Ising model on the simple cubic lattice, with J₁, J₂, J₄ and h

The infinite simple cubic lattice consists of the integer points (x, y, z), with metric R² = x² + y² + z². Each site has a spin σ = ±1, and H = Σ J σᵢσⱼ − Σ h σᵢ, counting each pair once, with couplings labelled by symmetry class.

class | R² | example | pairs per site
1 | 1 | (0,0,0) to (1,0,0) | 3
2 | 2 | (0,0,0) to (1,1,0) | 6
4 | 4 | (0,0,0) to (2,0,0) | 3

Bound the ground-state energy per site, E₀, for (J₁, J₂, J₄, h) = (3, 1, −2, 1), (−8, 2, 3, 11), (6, 3, 1, 17), (12, 6, 3, 56) and (3, 2, 1, 9).

With spatial averages M = ⟨σ⟩ and C = ⟨σᵢσⱼ⟩, the energy per site is E = 3J₁C₁ + 6J₂C₂ + 3J₄C₄ − hM. An inequality that holds in every state of a small cluster can be averaged over all the cluster's symmetry images. That makes it a linear constraint on these moments in any configuration, periodic or not. Below, a, b, c, … are the values on a cluster's sites, in order, and brackets give the classes of their pairs. Each step adds a constraint that the last optimum violates, and minimizes E again. The steps were picked from a wider search, with the final certificate known.

For (3, 1, −2, 1), E = −M + 9C₁ + 6C₂ − 6C₄. Term by term, E ≥ −22 at the moments (M, C₁, C₂, C₄) = (1, −1, −1, 1).
On the pair a (0,0,0), b (1,0,0) [in class 1], L₁ = ⟨(1−a)(1−b)⟩ = 1 − 2M + C₁ ≥ 0. It was −2 at the last optimum; now linear programming gives E ≥ −21 at (0, −1, −1, 1).
On the right triangle a (0,0,0), b (1,0,0), c (0,1,0) [ab, ac in class 1; bc in 2], ⟨(a+b+c)²⟩ = 3 + 4C₁ + 2C₂ ≥ 1, as the sum is odd, so L₂ = 1 + 2C₁ + C₂ ≥ 0. It was −2; now E ≥ −25/2 at (1/2, 0, −1, 1).
On (1,0,0), (0,1,0), (0,0,1) [all pairs in class 2], (a+b+c)² ≥ 1 gives L₃ = 1 + 3C₂ ≥ 0. It was −2; now E ≥ −34/3 at (1/3, −1/3, −1/3, 1).
On the regular tetrahedron a (0,0,0), b (1,1,0), c (1,0,1), d (0,1,1) [all pairs in class 2], ⟨(a+b+c+d−1)²⟩ = 5 − 8M + 12C₂ ≥ 1, so L₄ = 1 − 2M + 3C₂ ≥ 0. It was −2/3; now E ≥ −11 at (2/7, −3/7, −1/7, 1).
The certificate is E + 11 = (9/2)L₂ + (1/2)L₄ + 6(1 − C₄), in which no term is negative. From above, a search of periodic cells suggests σ = −1 only where y + z ≡ 0 mod 2 (2-site cell). Per cell 4 of 6, 8 of 12 and 0 of 6 pairs are antiparallel, and the moments are (0, −1/3, −1/3, 1), so E₀ = −11.
Relative to the ordering energy (a uniformly random configuration’s energy minus this one’s), 11, the gap went 100%, 91%, 14%, 3.0%, 0, and dropping one constraint reopens it to 55% (L₂) or 3.0% (L₄). The simpler choice of σ = +1 everywhere has moments (1, 1, 1, 1), so the certificate's nonzero terms are L₂ = 4 and L₄ = 2, and it lies (9/2)·4 + (1/2)·2 = 19 above the lower bound.

For (−8, 2, 3, 11), E = −11M − 24C₁ + 12C₂ + 9C₄. With L₁ to L₄, E ≥ −40 at (1, 1, 1/3, −1).
On (0,0,0), (2,0,0) [in class 4], L₅ = ⟨(1−a)(1−b)⟩ = 1 − 2M + C₄ ≥ 0. It was −2; now E ≥ −37 at (0, 1, −1/3, −1).
On the sites of L₂, (b+c−a)² ≥ 1 gives L₆ = 1 − 2C₁ + C₂ ≥ 0. It was −4/3; now E ≥ −21 at (0, 1, 1, −1).
On (0,0,0), (1,0,0), (2,0,0) [ab, bc in 1; ac in 4], (a−b+c)² ≥ 1 gives L₇ = 1 − 2C₁ + C₄ ≥ 0. It was −2; now E ≥ −35/2 at (1/2, 1/2, 0, 0).
On the centred square a (0,−1,0), b (−1,0,0), c (0,0,0), d (1,0,0), e (0,1,0) [ac, bc, cd, ce in 1; ab, ad, be, de in 2; ae, bd in 4], ⟨(a+b−2c+d+e−1)²⟩ = 9 − 4M − 16C₁ + 8C₂ + 4C₄ ≥ 1, so L₈ = 2 − M − 4C₁ + 2C₂ + C₄ ≥ 0. It was −1/2; now E ≥ −74/5 at (1/5, 1/5, −1/5, −3/5).
On the centred octahedron a (0,0,−1), b (0,−1,0), c (−1,0,0), d (0,0,0), e (1,0,0), f (0,1,0), g (0,0,1) [ad, bd, cd, de, df, dg in 1; ab, ac, ae, af, bc, be, bg, cf, cg, ef, eg, fg in 2; ag, bf, ce in 4], ⟨(a+b+c−d+e+f+g−2)²⟩ = 11 − 20M − 12C₁ + 24C₂ + 6C₄ ≥ 1, so L₉ = 5 − 10M − 6C₁ + 12C₂ + 3C₄ ≥ 0. It was −12/5; now E ≥ −29/2 at (1/2, 1/2, 1/4, 0).
The certificate is E + 29/2 = (9/4)L₅ + (9/8)L₇ + (21/4)L₈ + (1/8)L₉. Take σ = −1 only at (0,0,0), (3,0,0), (0,3,0), (1,1,1), (2,1,1), (1,2,1), (1,1,2), (0,0,3), with periods (2,2,2), (2,−2,2), (−2,2,2) (32-site cell). Per cell 24 of 96, 72 of 192 and 48 of 96 pairs are antiparallel, which matches the optimum, so E₀ = −29/2.
Relative to the ordering energy, 29/2, the gap went 176%, 155%, 45%, 21%, 2.1%, 0, and dropping one constraint reopens it to 6.2% (L₅), 3.4% (L₇), 10% (L₈) or 2.1% (L₉). As C₁ = 1/2 − (1/4)L₅ + (5/8)L₇ − (3/4)L₈ + (1/8)L₉, any configuration within ε of E₀ has 1/2 − (1/7)ε ≤ C₁ ≤ 1/2 + ε.

For (6, 3, 1, 17), E = −17M + 18C₁ + 18C₂ + 3C₄. With L₁ to L₉, E ≥ −115/7 at (2/7, −3/7, −1/7, −3/7).
On the square a (0,0,0), b (1,0,0), c (0,1,0), d (1,1,0) [ab, ac, bd, cd in 1; ad, bc in 2], ⟨(a+b+c+d−1)²⟩ = 5 − 8M + 8C₁ + 4C₂ ≥ 1, so L₁₀ = 1 − 2M + 2C₁ + C₂ ≥ 0. It was −4/7; now E ≥ −15 at (0, −1/3, −1/3, −1).
On the sites of L₉, ⟨(a+b+c+2d+e+f+g−1)²⟩ = 11 − 16M + 24C₁ + 24C₂ + 6C₄ ≥ 1, so L₁₁ = 5 − 8M + 12C₁ + 12C₂ + 3C₄ ≥ 0. It was −6; now E ≥ −66/7 at (3/7, −1/21, −1/21, −1/7).
On the sites of L₉, ⟨(a+b+c+d+e+f+g−2)²⟩ = 11 − 28M + 12C₁ + 24C₂ + 6C₄ ≥ 1, so L₁₂ = 5 − 14M + 6C₁ + 12C₂ + 3C₄ ≥ 0. It was −16/7; now E ≥ −46/5 at (1/5, −1/5, −1/5, 7/15).
The certificate is E + 46/5 = (9/10)L₄ + (33/10)L₁₀ + (9/10)L₁₁ + (1/10)L₁₂. Take σ = −1 only where 4x + 5y − z ≡ 0, 2, 4, 7 mod 10 (10-site cell). Per cell 18 of 30, 36 of 60 and 8 of 30 pairs are antiparallel, which matches the optimum, so E₀ = −46/5.
Relative to the ordering energy, 46/5, the gap went 79%, 63%, 2.5%, 0, and dropping one constraint reopens it to 3.3% (L₄), 16% (L₁₀), 20% (L₁₁) or 2.5% (L₁₂). For general couplings the multipliers are (24J₂ − 3J₁ − 28J₄ − h)/10 on L₄, (9J₁ − 12J₂ − 36J₄ + 3h)/10 on L₁₀, (2J₁ + 4J₂ + 2J₄ − h)/10 on L₁₁ and (8J₄ + h − 2J₁ − 4J₂)/10 on L₁₂. Varying J₄ alone, the proof holds for 7/8 ≤ J₄ ≤ 37/28. Below 7/8 the structure is beaten by σ = −1 only where y + z ≡ 0 mod 2 (2-site cell), with moments (0, −1/3, −1/3, 1). Above 37/28 it is beaten by σ = −1 only at (0,0,0), (2,1,0), (1,2,0), (2,0,1), (0,1,1), (1,0,2), with periods (1,1,1), (−1,3,−1), (−1,−1,3) (16-site cell), with moments (1/4, −1/4, 0, 0).

For (12, 6, 3, 56), E = −56M + 36C₁ + 36C₂ + 9C₄. With L₁ to L₁₂, E ≥ −415/17 at (5/17, −5/17, 3/17, −7/17).
On a (0,−1,0), b (−1,0,0), c (0,0,0), d (1,0,0), e (0,1,0), f (0,0,1) [ac, bc, cd, ce, cf in 1; ab, ad, af, be, bf, de, df, ef in 2; ae, bd in 4], ⟨(a+b+2c+d+e+f−2)²⟩ = 13 − 28M + 20C₁ + 16C₂ + 4C₄ ≥ 1, so L₁₃ = 3 − 7M + 5C₁ + 4C₂ + C₄ ≥ 0. It was −4/17; now E ≥ −23 at (5/11, −1/11, 1/11, 3/11).
The certificate is E + 23 = L₁₂ + 6L₁₃. Take σ = −1 only at (0,0,0), (2,1,0), (1,2,0), (2,0,1), (0,1,1), (1,0,2), with periods (1,1,1), (−1,3,−1), (−1,−1,3) (16-site cell). Per cell 30 of 48, 48 of 96 and 24 of 48 pairs are antiparallel, and the moments are (1/4, −1/4, 0, 0), so E₀ = −23.
Relative to the ordering energy, 23, the gap went 6.1%, 0, and dropping one constraint reopens it to 7.0% (L₁₂) or 6.1% (L₁₃). The simpler choice of σ = −1 only where x + y − z ≡ 0 mod 3 (3-site cell) has moments (1/3, −1/3, 1/3, −1/3), so the certificate's nonzero term is L₁₂ = 4/3, and it lies 4/3 above the lower bound.

For (3, 2, 1, 9), E = −9M + 9C₁ + 12C₂ + 3C₄. With L₁ to L₁₃, E ≥ −5 at (0, 0, −1/3, −1/3).
On the regular octahedron a (0,0,−1), b (0,−1,0), c (−1,0,0), d (1,0,0), e (0,1,0), f (0,0,1) [ab, ac, ad, ae, bc, bd, bf, ce, cf, de, df, ef in 2; af, be, cd in 4], ⟨(a+b+c+d+e+f−1)²⟩ = 7 − 12M + 24C₂ + 6C₄ ≥ 1, so L₁₄ = 1 − 2M + 4C₂ + C₄ ≥ 0. It was −2/3; now E ≥ −33/7 at (1/7, −1/7, −5/21, 5/21).
The certificate is E + 33/7 = (9/14)L₁₁ + (3/14)L₁₂ + (3/7)L₁₄. Take σ = −1 only where 3x + y + 2z ≡ 0, 1, 5 mod 7 (7-site cell). Per cell 12 of 21, 24 of 42 and 12 of 21 pairs are antiparallel, and the moments are (1/7, −1/7, −1/7, −1/7), so E₀ = −33/7.
Relative to the ordering energy, 33/7, the gap went 6.1%, 0, and dropping one constraint reopens it to 47% (L₁₁), 4.4% (L₁₂) or 6.1% (L₁₄). The simpler choice of σ = −1 only where x + 2y − z ≡ 0, 2 mod 5 (5-site cell) has moments (1/5, −1/3, 1/15, −1/15), so the certificate's nonzero terms are L₁₂ = 4/5 and L₁₄ = 4/5, and it lies (3/14)·(4/5) + (3/7)·(4/5) = 18/35 above the lower bound.

The searches whose results were kept took 2 s.